Do 4pσ and 4fπ cross in NeLi¹²⁺?

An electron in ℝ³ has H = −½Δ − 10/r_A − 3/r_B in atomic units, with A and B fixed R apart. In ξ = (r_A+r_B)/R and η = (r_B−r_A)/R, the level 4pσ has axial angular momentum m = 0, 2 nodes in ξ and one node in η, and 4fπ has m = 1, no node in ξ and 2 nodes in η (the names are those of the united atom). Are their energies E(R) ever equal?

Bounds are rounded outwards (lower ones down, upper ones up). The column "apart by at least" and the percentage come from the printed bounds.

4pσ starts from charge 13's 4p as −169/32 − (169/16)R². 3sσ and 4pσ never cross, so at large R they end at −50/9 (n = 3 on A) and −25/8 (n = 4 on A), 4pσ with parabolic numbers n₁ = 2, n₂ = 1. There it is about −25/8 − 3/R + 9/(5R²).
4fπ starts from charge 13's 4f as −169/32 − 0.3772R². 2pπ, 3dπ and 4fπ never cross, so at large R they end at −25/2 (n = 2 on A), −50/9 (n = 3 on A) and −25/8 (n = 4 on A), 4fπ with parabolic numbers n₁ = 0, n₂ = 2. There it is about −25/8 − 3/R − 18/(5R²).
These series put 4pσ lower at small R and 4fπ lower at large R.

With E = −2p²/R², 2r_Ar_B(H−E) is the sum of X = −∂(ξ²−1)∂ + m²/(ξ²−1) + p²(ξ²−1) − 13Rξ on ξ > 1 and Y = −∂(1−η²)∂ + m²/(1−η²) + p²(1−η²) − 7Rη on |η| < 1. 4pσ pairs X's third eigenvalue α with Y's second β, and 4fπ the lowest with the third. As α + β grows with p and vanishes at the level, a level is above a trial energy exactly when its α + β > 0 there. On Laguerre and Legendre series, X and Y are diagonal plus a sum of squares. Dropping the squares beyond a cut gives exact floors under α and β, and zeroing the coefficients beyond it gives ceilings.
At R = 0.4 and p = 0.655, 4pσ has α ≤ −2.79 and β ≤ 2.69, so α + β ≤ −0.1; 4fπ has α ≥ −12.24 and β ≥ 12.29, so α + β ≥ 0.05. So 4pσ < −2(0.655/0.4)² < 4fπ.
At R = 0.6 and p = 0.98, 4pσ has α ≥ −2.9 and β ≥ 3.2, so α + β ≥ 0.3; 4fπ has α ≤ −12.8 and β ≤ 12.7, so α + β ≤ −0.1. So 4fπ < −2(0.98/0.6)² < 4pσ.
Hence they cross between 0.4 and 0.6. At 0.6, cuts at N Laguerre and L Legendre terms give:
N | L | 4fπ | 4pσ | apart by at least | time
4 | 4 | [−5.68, −5.40] | [−5.23, −5.16] | 0.17 | 10 ms
4 | 6 | [−5.414, −5.412] | [−5.173, −5.172] | 0.239 | 10 ms

Bisecting [0.4, 0.6], with cuts that enclose each level to 1/30 of their difference before rounding:
R | 4pσ | 4fπ | lower | N, L (each the larger of the two levels')
0.5 | [−5.306, −5.304] | [−5.375, −5.374] | 4fπ | 5, 6
0.45 | [−5.371, −5.370] | [−5.358, −5.356] | 4pσ | 5, 6
0.48 | [−5.332, −5.330] | [−5.368, −5.367] | 4fπ | 5, 6
0.46 | [−5.3572, −5.3571] | [−5.3605, −5.3603] | 4fπ | 5, 6
0.455 | [−5.3637, −5.3636] | [−5.3588, −5.3586] | 4pσ | 5, 6
0.458 | [−5.359762, −5.359761] | [−5.359681, −5.359680] | 4pσ | 6, 7
0.459 | [−5.3585, −5.3584] | [−5.3601, −5.3600] | 4fπ | 5, 7
A crossing lies in [0.458, 0.459], a range of 0.22%. The product RE falls as R grows, by the virial theorem, so the energy there is between 0.459×(−5.3585)/0.458 ≥ −5.371 and 0.458×(−5.3597)/0.459 ≤ −5.348, using long cuts for 4pσ's floor at 0.459 and its ceiling at 0.458.

There, uncertified, 4pσ has kinetic energy 4.76, ⟨ξ⟩ = 3.10 and ⟨η⟩ = −0.18 in its eigenfunctions of X and Y, and 4fπ has 5.51, 4.65 and −0.05, so the slopes differ by 0.75/0.458 ≈ 1.6.

Since RE falls, on a stretch [x, y] the difference 4pσ − 4fπ is at least (y × 4pσ's floor at y − x × 4fπ's ceiling at x)/y:
on [1.03, 1.2], (1.03×5.5 − 1.2×4.6)/1.2 ≥ 0.120;
on [0.91, 1.03], (0.91×5.54 − 1.03×4.72)/1.03 ≥ 0.174;
on [0.822, 0.91], (0.822×5.5 − 0.91×4.83)/0.91 ≥ 0.138;
on [0.755, 0.822], (0.755×5.47 − 0.822×4.92)/0.822 ≥ 0.104;
on [0.704, 0.755], (0.704×5.45 − 0.755×4.99)/0.755 ≥ 0.0918;
on [0.664, 0.704], (0.664×5.43 − 0.704×5.05)/0.704 ≥ 0.0714;
on [0.632, 0.664], (0.632×5.42 − 0.664×5.1)/0.664 ≥ 0.0587;
on [0.6, 0.606], (0.6×5.41 − 0.606×5.17)/0.606 ≥ 0.186.
With one more such stretch, not shown, that excludes a crossing from 0.6 to 1.2.